Exactly solvable pieces for the SU(4) Heisenberg model on the square-kagome lattice with centred triangles, J = (1, 1, 1, 1)

SU(4) spins, each with four colours, sit on the infinite square-kagome lattice with centred triangles. Its 2D cell has ten sites (A1, A2, B1 to B4, C1 to C4), and B3(0,−1) is B3 shifted by (0,−1) cells. Each cell's 24 bonds form four symmetry classes:
class 1, J₁ = 1: A1–B1, A1–B2, A1–B3(0,−1), A1–B4(0,−1), A2–B1(1,0), A2–B2, A2–B3, A2–B4(1,0) (making a connected net)
class 2, J₂ = 1: B1–B2, B1–B4, B2–B3, B3–B4 (making squares)
class 3, J₃ = 1: A1–C1, A1–C2(0,−1), A2–C3(1,0), A2–C4 (spokes, making three-site paths)
class 4, J₄ = 1: B1–C1, B1–C3, B2–C1, B2–C4, B3–C2, B3–C4, B4–C2, B4–C3 (spokes, making octagons)
H = Σ J Pᵢⱼ counts each bond once, and Pᵢⱼ swaps two sites' colours. Bound the ground-state energy per site, e.

Decimal bounds are rounded outwards (lower ones down, upper ones up). Gaps and percentages come from the printed numbers.

Let pₖ be the mean of ⟨P⟩ over class k. The classes have 4/5, 2/5, 2/5 and 4/5 bonds per site, so e = (4/5)p₁ + (2/5)p₂ + (2/5)p₃ + (4/5)p₄. An operator inequality on a small piece, averaged over its symmetry copies, constrains p₁, p₂, p₃ and p₄ in any state. Minimizing e under such constraints gives a lower bound. A piece's sites are numbered as listed. The sum C of all swaps within a set equals Σ (column − row) over the boxes of its Young diagram, which has at most four rows, and subsets' diagrams combine by the Littlewood–Richardson rule. Diagrams are given by row lengths, in the order of the C terms.

Single bonds allow −1 ≤ p₁, p₂, p₃, p₄ ≤ 1, so e ≥ −12/5, with the optimum p = (−1, −1, −1, −1).

Stars.
(a) On the six-arm star {A1, B1, B2, C1, B3(0,−1), B4(0,−1), C2(0,−1)}, P₁₂+P₁₃+P₁₄+P₁₅+P₁₆+P₁₇ = C(1…7) − C(2…7) has minimum −3, at [2³,1] [2³] (C = −6, −3), [3,2,1,1] [3,2,1] (C = −3, 0) and [4,1³] [4,1,1] (C = 0, 3), and next −2. Its bonds 1–2, 1–3, 1–5, 1–6 (class 1) and 1–4, 1–7 (class 3) give 4p₁ + 2p₃ ≥ −3, which the last optimum's −6 violates.
(b) The six-arm star {B1, A1, B2, B4, C1, C3, A2(−1,0)} has the levels of (a). Its bonds 1–2, 1–7 (class 1), 1–3, 1–4 (class 2) and 1–5, 1–6 (class 4) give 2p₁ + 2p₂ + 2p₄ ≥ −3, which the last optimum's −6 violates.
By p₃ ≥ −1, p₄ ≥ −1, (a) and (b), e = (1/5)p₃ + (2/5)p₄ + (1/10)(4p₁ + 2p₃) + (1/5)(2p₁ + 2p₂ + 2p₄) ≥ −1/5 − 2/5 − 3/10 − 3/5 = −3/2, now at p = (−1/4, −1/4, −1, −1).

Simplices gain nothing, as p = (−1/4, −1/4, −1, −1) still satisfies all 4 inequalities kept for these pieces, which aren't listed here.

Complete multipartite pieces gain nothing, as p = (−1/4, −1/4, −1, −1) still satisfies all 3 inequalities kept for these pieces, which aren't listed here.

Pieces with weighted inner bonds.
(c) On the tetrahedron {C1, A1, B1, B2}, 3(P₁₂+P₁₃+P₁₄) − (P₂₃+P₂₄+P₃₄) = 3C(1…4) − 4C(2…4) has minimum −6, at [1⁴] [1³] (C = −6, −3), [2,1,1] [2,1] (C = −2, 0) and [3,1] [3] (C = 2, 3), and next 0. Its bonds 2–3, 2–4 (class 1), 3–4 (class 2), 1–2 (class 3) and 1–3, 1–4 (class 4), counted with their weights, give −2p₁ − p₂ + 3p₃ + 6p₄ ≥ −6, which the last optimum's −33/4 violates.
By (a), (b) and (c), e = (4/35)(4p₁ + 2p₃) + (8/35)(2p₁ + 2p₂ + 2p₄) + (2/35)(−2p₁ − p₂ + 3p₃ + 6p₄) ≥ −12/35 − 24/35 − 12/35 = −48/35, now at p = (−2/7, −1/2, −13/14, −5/7).

Trial states give upper bounds.
A group of n sites, antisymmetrized in n colours, has P = −1 inside. Between groups of n and m sites with s colours in common, ⟨P⟩ = s/(nm).
Colour {A1, B1, C1} with 1,2,3, {A2, B2, C4} with 1,2,4, {B3, B4, C2} with 1,3,4 and {C3} with 2, and repeat in every cell. Then p₁ = (2 × (−1) + 6 × 2/9)/8 = −1/12, p₂ = (−1 + 3 × 2/9)/4 = −1/12, p₃ = (2 × (−1) + 2/9 + 1/3)/4 = −13/36 and p₄ = (4 × (−1) + 0 + 2 × 2/9 + 1/3)/8 = −29/72, so e ≤ −17/30 < −0.5666.
Colour {A1, C1, C2(0,−1)} with 1,2,3, {A2, B2, B3, C4} with 1,2,3,4 and {B1, B4, C3} with 1,2,4, and repeat in every cell. Then p₁ = (2 × (−1) + 2 × 2/9 + 4 × 1/4)/8 = −5/72, p₂ = (2 × (−1) + 2 × 1/4)/4 = −3/8, p₃ = (3 × (−1) + 1/4)/4 = −11/16 and p₄ = (4 × (−1) + 2 × 2/9 + 2 × 1/4)/8 = −55/144, so e ≤ −283/360 < −0.7861.
Random colours have e = 3/5, and the second state gains 499/360 on that.

Each row keeps the pieces above it, except in the last column. Gaps run from the exact fractions above to the −283/360 of the second state, relative to that gain.
pieces added | inequalities kept for these pieces (the strongest for each left side) | e ≥ | gap | e ≥ from these and single bonds
single bonds | 8 | −2.4000 | 116% | −2.4000
stars | 23 | −1.5000 | 52% | −1.5000
simplices | 4 | −1.5000 | 52% | −2.4000
complete multipartite pieces | 3 | −1.5000 | 52% | −2.4000
pieces with weighted inner bonds | 101 | −1.3715 | 42% | −2.4000
Of the inequalities kept in all rows together, 128 aren't printed above, as no bound in the table needs them.

So −1.3715 ≤ e ≤ −0.7861. The second state leaves slack 97/72 in (a), 97/72 in (b) and 311/144 in (c). Multiplied by 4/35, 8/35 and 2/35, that is 26%, 53% and 21% of the gap of 295/504. With e ≤ −283/360, the inequalities above force p₁ ≤ 0.514; p₄ ≤ 0.268.

With unweighted pieces alone, the bound depends on the number of colours as follows:
colours | inequalities that decide | e ≥
2 | 2p₁ + p₂ ≥ 0 (triangle); p₁ + p₃ + p₄ ≥ 0 (triangle); p₂ + 2p₄ ≥ 0 (triangle) | 0
3 | 2p₁ + p₂ + p₃ + 2p₄ ≥ −2 (tetrahedron) | −4/5
4 | p₃ ≥ −1 (bond); p₄ ≥ −1 (bond); 4p₁ + 2p₃ ≥ −3 (six-arm star); 2p₁ + 2p₂ + 2p₄ ≥ −3 (six-arm star) | −3/2
5 | p₃ ≥ −1 (bond); p₄ ≥ −1 (bond); 4p₁ + 2p₃ ≥ −4 (six-arm star); 2p₁ + 2p₂ + 2p₄ ≥ −4 (six-arm star) | −9/5
6 | p₃ ≥ −1 (bond); p₄ ≥ −1 (bond); 4p₁ + 2p₃ ≥ −5 (six-arm star); 2p₁ + 2p₂ + 2p₄ ≥ −5 (six-arm star) | −21/10
8 | p₁ ≥ −1 (bond); p₂ ≥ −1 (bond); p₃ ≥ −1 (bond); p₄ ≥ −1 (bond) | −12/5